Stacking of close-packed layers, with J₁, J₂, J₄, K and L

An infinite stack of close-packed layers has each layer in position A, B or C, unlike the one below. Let σᵢ = +1 if the step to layer i is A→B, B→C or C→A, and −1 otherwise. The energy is the sum over i of w = −J₁σᵢ₋₁σᵢ − J₂σᵢ₋₂σᵢ − J₄σᵢ₋₄σᵢ − Kσᵢ₋₄σᵢ₋₃σᵢ₋₁σᵢ − Lσᵢ₋₅σᵢ₋₃σᵢ₋₂σᵢ. Bound the least energy per layer, E₀, over all sequences, for (J₁, J₂, J₄, K, L) = (−2, −5, −1, 4, −6), (−2, 3, 2, −3, −1) and (−1, −6, −3, 5, −3).

Call a layer h if its two neighbours have the same position, and c otherwise. Then σ changes sign exactly at the h layers, so the letters fix every term. A sequence is a walk v → v′ on 16 states, the last four symbols, and w(x) is the cost of appending x. For any function u, u(v′) − u(v) telescopes, so E₀ ≥ min [w + u(v′) − u(v)] over all steps. Any cycle's mean cost is an upper bound, and the best u reaches the minimum mean cycle.

For (−2, −5, −1, 4, −6), no step is cheaper than appending h to hhhc, so E₀ ≥ −2 − 5 − 1 − 4 − 6 = −18.

v | w(c) | w(h)
cccc | 10 | −10
ccch | −14 | 14
cchc | 8 | −8
cchh | −12 | 12
chcc | 4 | −4
chch | 8 | −8
chhc | 6 | −6
chhh | 6 | −6
hccc | −2 | 2
hcch | −2 | 2
hchc | −4 | 4
hchh | 0 | 0
hhcc | 16 | −16
hhch | −4 | 4
hhhc | 18 | −18
hhhh | −6 | 6

Write the state as abde, with c = +1 and h = −1. A linear program finds the best polynomial u of each degree.
Karp's algorithm finds the cycle (cccchchhhhch) = 36R, which gives E₀ ≤ −19/3. Gaps are relative to the full range of the energy per layer, from the minimum to the maximum mean cycle, 53/3.
Degree 1, 4 coefficients: u = d gives E₀ ≥ −16, a gap of 55%.
Degree 2, 10 coefficients: u = (3ae − 2a − 2e − 4ab − 2ad − 4bd − 4de)/2 gives E₀ ≥ −7, a gap of 3.8%.
Degree 3, 14 coefficients: u = (23ae + 12ade − 12a − 12b − 12d − 12e − 29ab − 8ad − 31bd − 4be − 29de − 12abe)/12 gives E₀ ≥ −19/3. Then no excess Δ = w + u(v′) − u(v) + 19/3 is negative:

v | u | Δ(c) | Δ(h)
cccc | −21/2 | 49/3 | 0
ccch | −41/6 | 0 | 26
cchc | 5/6 | 53/3 | 0
cchh | −7/6 | 2/3 | 52/3
chcc | 25/6 | 0 | 10/3
chch | 5/2 | 55/3 | 0
chhc | 31/6 | 2 | 4
chhh | −13/6 | 35/3 | 0
hccc | −37/6 | 0 | 23/3
hcch | 31/6 | 0 | 2
hchc | 13/2 | 0 | 19/3
hchh | 25/6 | 22/3 | 0
hhcc | −31/6 | 64/3 | 2/3
hhch | 53/6 | 0 | 17/3
hhhc | −17/6 | 22 | 0
hhhh | −5/2 | 0 | 37/3

Δ vanishes along hhch → hchc → chcc → hccc → cccc → ccch → cchc → chch → hchh → chhh → hhhh → hhhc → hhch, which repeats (cccchchhhhch), the polytype 36R with layers ABCABCBABABACABCABACACACBCABCACBCBCB, so E₀ = (J₄ + 3L)/3 = −19/3. No other cycle ties. A cheapest fault, …(cccchchhhhch) cchchhhhch (cccchchhhhch)…, pays 10/3 on chcc → hcch. Now vary J₂ alone. As E₀ is concave, certificates at the crossings and limits (not shown) prove the whole table.

a ground state | E₀ | range
(ch) = 4H | 11 + J₂ | J₂ ≤ −27
(chchh) = 10H | (1 + 3J₂)/5 | −27 ≤ J₂ ≤ −22
(cchchhch) = 8H | (J₂ − 4)/2 | −22 ≤ J₂ ≤ −10
(cchchhhhch) = 10H | (J₂ − 25)/5 | −10 ≤ J₂ ≤ −20/3
(cccchchhhhch) = 36R | −19/3 | −20/3 ≤ J₂ ≤ 2/3
(chhhh) = 15R | (−31 − J₂)/5 | 2/3 ≤ J₂ ≤ 9
(h) = 2H | 1 − J₂ | J₂ ≥ 9

For (−2, 3, 2, −3, −1), no step is cheaper than appending h to hcch, so E₀ ≥ −2 − 3 − 2 − 3 − 1 = −11.

v | w(c) | w(h)
cccc | 1 | −1
ccch | 9 | −9
cchc | 5 | −5
cchh | 5 | −5
chcc | −3 | 3
chch | 1 | −1
chhc | −7 | 7
chhh | 5 | −5
hccc | −1 | 1
hcch | 11 | −11
hchc | 3 | −3
hchh | 7 | −7
hhcc | −1 | 1
hhch | −1 | 1
hhhc | −5 | 5
hhhh | 3 | −3

Karp's algorithm finds the cycle (cchhhh) = 18R, which gives E₀ ≤ −11/3. Gaps are relative to the full range, 10.
Degree 1, 4 coefficients: u = a gives E₀ ≥ −9, a gap of 53%.
Degree 2, 10 coefficients: u = (5ab + 5bd + 15de − 4a − 4b − 6d − 10e − 5ae)/6 gives E₀ ≥ −11/3. Then no excess Δ = w + u(v′) − u(v) + 11/3 is negative:

v | u | Δ(c) | Δ(h)
cccc | −2/3 | 14/3 | 8/3
ccch | −2/3 | 8 | 0
cchc | −16/3 | 34/3 | 4/3
cchh | 14/3 | 0 | 0
chcc | −8/3 | 4 | 20/3
chch | −8/3 | 10/3 | 8
chhc | −4 | 8/3 | 40/3
chhh | 6 | 10/3 | 0
hccc | 2/3 | 4/3 | 10/3
hcch | −8/3 | 12 | 0
hchc | −4 | 8 | 2
hchh | 8/3 | 4 | 0
hhcc | 2 | 4/3 | 0
hhch | −4/3 | 0 | 26/3
hhhc | 2/3 | 0 | 20/3
hhhh | 22/3 | 0 | 2/3

Δ vanishes along hhhh → hhhc → hhcc → hcch → cchh → chhh → hhhh, which repeats (cchhhh), the polytype 18R with layers ABCACACABCBCBCABAB, so E₀ = (J₁ − J₂ − J₄ + K + L)/3 = −11/3. No other cycle ties. A cheapest fault, …(cchhhh) h (cchhhh)…, pays 2/3 on hhhh → hhhh. Now vary J₄ alone.

a ground state | E₀ | range
(chhh) = 8H | J₄ − 1 | J₄ ≤ −3
(ccchhh) = 12H | (J₄ − 9)/3 | −3 ≤ J₄ ≤ −3/2
(ccchhhh) = 7H | (J₄ − 23)/7 | −3/2 ≤ J₄ ≤ 3/5
(cchhhh) = 18R | (−9 − J₄)/3 | 3/5 ≤ J₄ ≤ 3
(h) = 2H | −1 − J₄ | J₄ ≥ 3

For (−1, −6, −3, 5, −3), no step is cheaper than appending h to hhhc, so E₀ ≥ −1 − 6 − 3 − 5 − 3 = −18.

v | w(c) | w(h)
cccc | 8 | −8
ccch | −16 | 16
cchc | 2 | −2
cchh | −10 | 10
chcc | 6 | −6
chch | 6 | −6
chhc | 12 | −12
chhh | 0 | 0
hccc | 2 | −2
hcch | −10 | 10
hchc | −4 | 4
hchh | −4 | 4
hhcc | 12 | −12
hhch | 0 | 0
hhhc | 18 | −18
hhhh | −6 | 6

Karp's algorithm finds the cycle (cchchhch) = 8H, which gives E₀ ≤ −11/2. Gaps are relative to the full range, 29/2.
Degree 1, 4 coefficients: u = d/2 gives E₀ ≥ −17, a gap of 79%.
Degree 2, 10 coefficients: u = (147ae − 16a − 16b − 32d − 48e − 171ab − 182ad − 343bd − 10be − 187de)/64 gives E₀ ≥ −95/16, a gap of 3.0%.
Degree 3, 14 coefficients: u = (39ae + 4ade − 4a − 8b − 12d − 12e − 43ab − 42ad − 87bd − 2be − 47de)/16 gives E₀ ≥ −23/4, a gap of 1.7%.
Degree 4, 15 coefficients: u = (17ae − 4a − 4b − 4d − 4e − 21ab − 16ad − 37bd − 25de − 6abde)/8 gives E₀ ≥ −11/2. Then no excess Δ = w + u(v′) − u(v) + 11/2 is negative:

v | u | Δ(c) | Δ(h)
cccc | −13 | 27/2 | 2
ccch | −17/2 | 7 | 28
cchc | 9 | 5/2 | 0
cchh | −2 | 2 | 14
chcc | 4 | 2 | 0
chch | 11/2 | 23/2 | 0
chhc | 9/2 | 11 | 0
chhh | −7/2 | 5/2 | 0
hccc | −11/2 | 0 | 1/2
hcch | 9/2 | 0 | 9
hchc | 11/2 | 0 | 19/2
hchh | 6 | 0 | 0
hhcc | −2 | 14 | 0
hhch | 11 | 0 | 1/2
hhhc | −13/2 | 28 | 5
hhhh | −9 | 2 | 23/2

Δ vanishes along hhch → hchc → chcc → hcch → cchc → chch → hchh → chhc → hhch, which repeats (cchchhch), the polytype 8H with layers ABCACBCB, so E₀ = (J₂ − K)/2 = −11/2. No other cycle ties. A cheapest fault, …(cchchhch) hch (cchchhch)…, pays 1/2 on hhch → hchh. Now vary K alone.

a ground state | E₀ | range
(ch) = 4H | K | K ≤ −13/2
(chchhh) = 6H | (K − 13)/3 | −13/2 ≤ K ≤ −7/2
(ccchchhhch) = 20H | (K − 24)/5 | −7/2 ≤ K ≤ 31/14
(cchchhhch) = 18H | (−37 − K)/9 | 31/14 ≤ K ≤ 20/7
(cchchhch) = 8H | (−6 − K)/2 | 20/7 ≤ K ≤ 16/3
(chh) = 9R | (−1 − 3K)/3 | K ≥ 16/3